Is there a bond in the 6hδ state of BeHe⁵⁺?

An electron in ℝ³ has H = −½Δ − 4/r_A − 2/r_B in atomic units, with A and B fixed R apart. In ξ = (r_A+r_B)/R and η = (r_B−r_A)/R, the level that becomes 6h in the united atom, 6hδ, has axial angular momentum m = 2, no node in ξ and 3 nodes in η. With its energy E(R), does W = E + 8/R have a well, or dip under its limit at infinite R?

Bounds are rounded outwards (lower ones down, upper ones up), with distances after "good to" rounded up. The percentage and the limit on t come from the printed numbers, and are rounded down.

3dδ, 4fδ, 5gδ and 6hδ never cross, so at large R they end at −8/9 (n = 3 on A), −1/2 (n = 4 on A), −8/25 (n = 5 on A) and −2/9 (n = 3 on B) (in a tie B's state is lower, as it feels the larger neighbour), 6hδ with parabolic numbers n₁ = 0, n₂ = 0. There W ≈ −2/9 + 4/R + 36/R³ (uncertified), which repels at long range through the charges 4 and 1 of the fragments.

With E = −2p²/R², 2r_Ar_B(H−E) is the sum of X = −∂(ξ²−1)∂ + 4/(ξ²−1) + p²(ξ²−1) − 6Rξ on ξ > 1 and Y = −∂(1−η²)∂ + 4/(1−η²) + p²(1−η²) − 2Rη on |η| < 1. X's lowest eigenvalue α and Y's fourth β grow with p and cancel at the level, so 6hδ lies above a trial energy exactly when α + β > 0 there. On Laguerre and Legendre series, X and Y are diagonal plus a sum of squares. Dropping the squares beyond a cut gives exact floors under α and β, and zeroing the coefficients beyond it gives ceilings. At R = 103, cuts at N Laguerre and L Legendre terms give:
N | L | W ≥ | W ≤ | above −2/9?
2 | 15 | −0.9984 | −0.1672 | undecided
2 | 17 | −0.6547 | −0.1822 | undecided
2 | 19 | −0.4993 | −0.1831 | undecided
2 | 21 | −0.3105 | −0.1833 | undecided
2 | 24 | −0.1879 | −0.1833 | yes
2 | 27 | −0.1836 | −0.1833 | yes

By the virial theorem the product RE falls as R grows, with slope −⟨−½Δ⟩. So a floor under E at R keeps W ≥ −2/9 inwards as far as (RE + 8)/(−2/9). From R = 120:
E(120) ≥ −0.256, so RW ≥ 120×(−0.256) + 8 = −22.72, good to 103.
E(103) ≥ −0.262, so RW ≥ 103×(−0.262) + 8 = −18.986, good to 86.
E(86) ≥ −0.269, so RW ≥ 86×(−0.269) + 8 = −15.134, good to 69.
E(69) ≥ −0.281, so RW ≥ 69×(−0.281) + 8 = −11.389, good to 52.
E(52) ≥ −0.299, so RW ≥ 52×(−0.299) + 8 = −7.548, good to 34.
E(34) ≥ −0.34, so RW ≥ 34×(−0.34) + 8 = −3.56, good to 17.
E(17) ≥ −0.454, so RW ≥ 17×(−0.454) + 8 = 0.282, which isn't negative.
These 7 steps (0.1 s) prove W ≥ −2/9 for all R ≤ 120. They exclude neither a well above −2/9 nor one beyond 120. The 4/R alone would allow steps of 4/(2/9) ≈ 18; the first is 17, and the shortest but the last 17.

At R = 103, E ≤ −0.26103 lies at least 0.0388 under −2/9, which is at least 49.9% of the repulsion 8/103. Multiplying both charges by t and dividing R by t multiplies E by t² and the repulsion by t³, so 6hδ would dip under its limit for t < 0.499.